Glauber dynamics of a soft Widom–Rowlinson mixture on the kagome lattice

Every site of the kagome lattice (each site has 4 neighbours) has a particle A or B, or none (0). A configuration's weight has a factor 1/2 per bond that joins A to B and 2 per particle. At rate 1 each site is redrawn given the rest. Bound the generator's least nonzero decay rate Δ, for all large periodic systems whose sides are multiples of 6 cells.

All bounds and ranges are rounded outwards (lower limits down, upper ones up). The percentage width comes from the printed bounds.

Dobrushin's bound. A one-site difference between two coupled copies heals at rate 1. It spreads to a neighbour no faster than its influence, the total variation by which it changes that neighbour's law. So Δ ≥ 1 − Σ influence. Throughout, outside neighbours are treated as independent, even if shared or adjacent, which only adds cases. A site's law, as one neighbour (the partner) changes, with one row for each value of its odds, up to symmetry:
other neighbours | odds A:0:B without the partner | odds if the partner is A, 0, B | influence
A0B | 1:1:1 | 2:2:1, 1:1:1, 1:2:2 | 1/5
AAB | 2:2:1 | 4:4:1, 2:2:1, 1:2:1 | 7/36
000 | 2:1:2 | 2:1:1, 2:1:2, 1:1:2 | 1/4
A00 | 2:1:1 | 4:2:1, 2:1:1, 1:1:1 | 5/21
AA0 | 4:2:1 | 8:4:1, 4:2:1, 2:2:1 | 14/65
AAA | 8:4:1 | 16:8:1, 8:4:1, 4:4:1 | 44/225
Here 1 − (4·1/4) is 0, so it fails.

Pairs. Minus the generator is a sum H of projectors hₓ = 1 − (conditional average over site x), which commute unless adjacent, so H² ≥ H + Σ{h,h′} over bonds. Also {h,h′} ≥ −c(h + h′), with c the two sites' maximal correlation given the rest. The largest distinct values:
their odds without each other | joint weights | c²
2:1:2, 2:1:2 | [[4,2,2], [2,1,2], [2,2,4]] | 1/16
So the largest c equals the largest influence, and this gains nothing on Dobrushin.

The coefficient of h may depend on the other sites, which h leaves alone. An exact check shows {h,h′} + ah + a′h′ ≥ 0 with these a, listed by the site's odds without its partner, for partner A, 0, B:
8:4:1 → 0.202, 0.108, 0.222; 4:2:1 → 0.233, 0.155, 0.207; 2:2:1 → 0.195, 0.152, 0.202; 2:1:1 → 0.248, 0.179, 0.236; 2:1:2 → 0.269, 0.202, 0.269; 1:1:1 → 0.224, 0.168, 0.224; 1:2:2 → 0.202, 0.152, 0.195; 1:1:2 → 0.236, 0.179, 0.248; 1:2:4 → 0.207, 0.155, 0.233; 1:4:8 → 0.222, 0.108, 0.202
Over its bonds, a site's a add up, for example, to 2·0.155 + 2·0.248 = 0.806 amid AA00; 0.207 + 0.152 + 2·0.224 = 0.807 amid AA0B; 3·0.179 + 0.269 = 0.806 amid A000; 0.236 + 2·0.168 + 0.236 = 0.808 amid A00B; 2·0.224 + 0.152 + 0.207 = 0.807 amid A0BB; 0.269 + 3·0.179 = 0.806 amid 000B; 2·0.248 + 2·0.155 = 0.806 amid 00BB. The largest possible sum is 0.808, so Δ ≥ 0.192.

Clusters. A semidefinite program shares the products in H² among the bonds and the connected sets of k sites, so that each set's Σb{h,h′} + Σah is ≥ 0 for every boundary. Then Δ ≥ 1 − Σa, summed over the sets that contain a site.
k | shapes | boundary cases | Δ ≥ (each a constant) | Δ ≥ (each a depends on the neighbours) | unknowns in the latter | seconds
2 | 1 | 55 | none | 0.194 | 30 | 0.08
3 | 2 | 441 | 0.109 | 0.232 | 135 | 7
Without the positive products of non-neighbours, k = 3 gives 0.232.

Upper bound. Δ ≤ ⟨H²⟩/⟨H⟩ for any test function. Take Σεₓuₓ, with u = 1, 0, −1 on A, 0, B and ε of one sign. With dₓ = hₓuₓ, the ratio is 1 + 2Σ_bonds Re(ε*ε′)⟨dd′⟩/Σ_sites |ε|²⟨d²⟩. Each average lies between its extremes over all boundary conditions of a surrounding patch:
patch | ⟨d²⟩ | ⟨dd′⟩ | Δ ≤
7 sites (0.02 s) | 0.506 to 0.556 | −0.105 to −0.086 | 0.382
10 sites (0.03 s) | 0.516 to 0.548 | −0.102 to −0.089 | 0.351
12 sites (0.1 s) | 0.52 to 0.542 | −0.101 to −0.091 | 0.329
Per cell, the last is 1 + (−12·0.091)/(3·0.542). So 0.232 ≤ Δ ≤ 0.329, a width of 29% of the upper bound.